Lower bounds from smaller clusters, for charges (+4, −2, −1, −1) of masses (∞, 10, 3, 1)

Four point charges move in continuous three-dimensional space, with H = Σ pᵢ²/2mᵢ + Σᵢ<ⱼ qᵢqⱼ/rᵢⱼ and ħ = 1. Particles 1 to 4 have charges +4, −2, −1, −1 and masses ∞, 10, 3, 1. E is the bottom of the spectrum. Labels such as 12 name groups of particles. Bound E by splitting H.

Bounds are rounded outwards (lower ones down, upper ones up). Gaps, and percentages of them, come from the printed numbers.

If H is split into pieces, E is at least the sum of their ground energies. An attraction −g/r with kinetic energy νk²/2, where the momentum k is conjugate to the separation, has the ground energy −g²/(2ν). An isolated pair has ν = 1/mᵢ + 1/mⱼ:
attracting pairs | g | ν | energy alone
12 | 8 | 0.1 | −320
13 | 4 | 1/3 | −24
14 | 4 | 1 | −8

Drop the repulsions (23, 24, 34) and divide each particle's kinetic energy equally among its attractions. Rounded down, the pairs get ν₁₂ = 0.1; ν₁₃ = 1/3; ν₁₄ = 1, so E ≥ −½[64/0.1 + 16/(1/3) + 16/1] = −352.0. Letting each k mix in the other particles' momenta was found to gain under 2%.

A triple can also keep part of a repulsion. Each takes a positive part of the kinetic form, which fixes its three ν (rounded here, with their shares of the isolated values; the rest of each is spent in triples that lack that pair). Its energy is at least inf (hφ)/φ for its Hamiltonian h and any φ > 0 (Barta). Here log φ is a polynomial of 255 terms in compactified distances, and Bernstein expansions verify the infimum. With optimized shares:
123: potential −1.52/r₁₂ − 3.24/r₁₃ + 2/r₂₃, with ν₁₂ = 0.01897 (19%), ν₁₃ = 0.21194 (64%), ν₂₃ = 0.22086 (51%). Its pair 12 alone would have −60.90, and the triple is above −64.91.
124: potential −6.48/r₁₂ − 2.08/r₁₄ + 2/r₂₄, with ν₁₂ = 0.08103 (81%), ν₁₄ = 0.05287 (5.3%), ν₂₄ = 0.13009 (12%). Its pair 12 alone would have −259.1, and the triple is above −259.62.
134: potential −0.76/r₁₃ − 1.92/r₁₄ + 1/r₃₄, with ν₁₃ = 0.1211 (36%), ν₁₄ = 0.9453 (95%), ν₃₄ = 1.0274 (77%). Its pair 13 alone would have −2.38, and the triple is above −2.90.
So E ≥ −64.91 − 259.62 − 2.90 ≥ −327.5.

From above, 200 correlated Gaussians give E ≤ −326.7, in ball arithmetic. Relative to that energy:
pieces | E ≥ | gap | seconds
pairs, equal shares | −352.0 | 7.7% | –
triples | −327.5 | 0.24% | 43
Thus −327.5 ≤ E ≤ −326.7, from the row for triples. Triples close 97% of the gap that pairs leave.

The rest is uncertified. The triples' own trial energies add up to −326.7, so all of their gap could come from bounding them, and not from the splitting. With the repulsions dropped, the best triples would give about −352. In the Gaussian state the repulsion is 12.1 (23), 2.30 (24) and 1.06 (34), or 61% of the pairs' gap of 25.3. Each triple's mean in that state exceeds its bound. The last column is the loss, relative to |E|, of the best splitting without that triple and its copies.
triple | mean | excess, over all copies | loss without it
123 | −64.67 | 0.24 | 5.5%
124 | −259.16 | 0.46 | 1.4%
134 | −2.88 | 0.02 | under 0.5%

The relaxations' optimal ⟨1/r⟩, beside the Gaussian state's:
pairs | coupling | triples' optimum | Gaussians
12 | −8 | 80 | 80.0
13 | −4 | 6.3 | 6.14
14 | −4 | 1.1 | 1.15
23 | +2 | 6.1 | 6.05
24 | +2 | 1.1 | 1.15
34 | +1 | 1.0 | 1.06